Sharing the kinetic energy among the terms of a Coulomb-plus-two-thirds-power potential for strangeonium

In the continuum in three dimensions, H = −2∇² + V(r), in GeV and GeV⁻¹, for two quarks of mass 0.5, with V(r) = −0.4/r + 0.4r^(2/3). Bound the lowest level E for ℓ = 0, ℓ = 1 and ℓ = 3 by splitting H into two one-term problems. Errors, in brackets, are relative to the kinetic energy.

Bounds are rounded outwards (lower ones down, upper ones up), and the scaled levels ε are rounded down. Errors come from the printed numbers.

Give each term a share x of T = −2∇². The lowest level of a sum is at least the sum of the lowest levels, which by scaling are 0.08ε/x for −0.4/r and 2·0.2^(3/4) x^(1/4) ε for 0.4r^(2/3). Each ε is the level for coefficients of unit size. It depends on λ, where the centrifugal term is (λ² − ¼)/r². For −1/r, ε = −1/(1 + 2λ)². Validated node counts bound ε from below in the other cases. The best shares make ⟨T⟩ equal in the pieces' own ground states. Next, λ²/r² can have its own shares y, so that a piece's kinetic part is proportional to x(−d²/dr² − 1/(4r²)) + yλ²/r², and its own λ is λ√(y/x). The best y make the pieces agree on ⟨1/r²⟩ too. Moments are uncertified, as is a piece's slack, which is its energy in the true state minus its lowest level. Errors are measured from the middle of the true level's interval.

For ℓ = 0, λ = 0.5, and the true level has 1.0525047 < E < 1.0525048, ⟨T⟩ ≈ 0.367 and ⟨1/r²⟩ ≈ 0.293. With ε = −0.25 and 2.0223, equal shares give −0.0400 + 1.0172, or E ≥ 0.977 (21%), and ⟨T⟩ ≈ 0.0800 and 0.509. Shares 0.233 and 0.767 give −0.08584 + 1.13200, or E ≥ 1.0461 (1.7%), with ⟨T⟩ ≈ 0.368 and 0.369, and ⟨1/r²⟩ ≈ 0.368 and 0.275. With both kinds of share:
term | x | y | own λ | ε | level | ⟨1/r²⟩ | share of slack
−0.4/r | 0.15 | 0.343 | 0.75609 | −0.158454 | −0.08451 | 0.297 | 83%
0.4r^(2/3) | 0.85 | 0.657 | 0.43959 | 1.97619 | 1.13497 | 0.297 | 17%
This sums to E ≥ 1.0504 (0.57%), so y removes 67% of the error. The radial function exp(−½(r/b)²) has ⟨H⟩ ≈ 3/b² − 0.451352/b + 0.424567b^(2/3). At b = 2.87 that is 0.3642 − 0.1573 + 0.8574, so E ≤ 1.065 (3.4%). The radial function exp(−½(r/b)^1.5) has ⟨H⟩ ≈ 1.69264742/b² − 0.3571918/b + 0.5117554b^(2/3). At b = 2.15 that is 0.3661758 − 0.1661357 + 0.8524876, so E ≤ 1.052528 (0.0063%).

For ℓ = 1, λ = 1.5, and the true level has 1.5106996 < E < 1.5106997, ⟨T⟩ ≈ 0.435 and ⟨1/r²⟩ ≈ 0.0631. With ε = −0.0625 and 2.67463, equal shares give −0.0100 + 1.3453, or E ≥ 1.335 (40%), and ⟨T⟩ ≈ 0.0200 and 0.673. Shares 0.107 and 0.893 give −0.04673 + 1.55517, or E ≥ 1.5084 (0.53%), with ⟨T⟩ ≈ 0.437 and 0.435, and ⟨1/r²⟩ ≈ 0.0728 and 0.0623. With both kinds of share:
term | x | y | own λ | ε | level | ⟨1/r²⟩
−0.4/r | 0.053 | 0.133 | 2.3762 | −0.030221 | −0.045617 | 0.0630
0.4r^(2/3) | 0.947 | 0.867 | 1.4352 | 2.6372 | 1.556084 | 0.0632
This sums to E ≥ 1.51046 (0.055%), so y removes 90% of the error. The radial function r exp(−½(r/b)^1.6) has ⟨H⟩ ≈ 2.922142/b² − 0.2361851/b + 0.6184132b^(2/3). At b = 2.59 that is 0.4356140 − 0.0911912 + 1.1663044, so E ≤ 1.510728 (0.0065%).

For ℓ = 3, λ = 3.5, and the true level has 2.1296020 < E < 2.1296021, ⟨T⟩ ≈ 0.565 and ⟨1/r²⟩ ≈ 0.0187. With ε = −0.015625 and 3.64725, equal shares give −0.00250 + 1.83447, or E ≥ 1.831 (53%), and ⟨T⟩ ≈ 0.00500 and 0.917. Shares 0.047 and 0.953 give −0.026596 + 2.155466, or E ≥ 2.12887 (0.13%), with ⟨T⟩ ≈ 0.566 and 0.565, and ⟨1/r²⟩ ≈ 0.0202 and 0.0187. With both kinds of share:
term | x | y | own λ | ε | level | ⟨1/r²⟩
−0.4/r | 0.02 | 0.0525 | 5.6706 | −0.00656567 | −0.0262627 | 0.0188
0.4r^(2/3) | 0.98 | 0.9475 | 3.4415 | 3.62248 | 2.1558325 | 0.0187
This sums to E ≥ 2.129569 (0.0058%), so y removes 95% of the error. The radial function r³ exp(−½(r/b)^1.6) has ⟨H⟩ ≈ 4.5991484/b² − 0.149721/b + 0.80388506b^(2/3). At b = 2.85 that is 0.5662233 − 0.0525337 + 1.6159349, so E ≤ 2.129625 (0.0041%).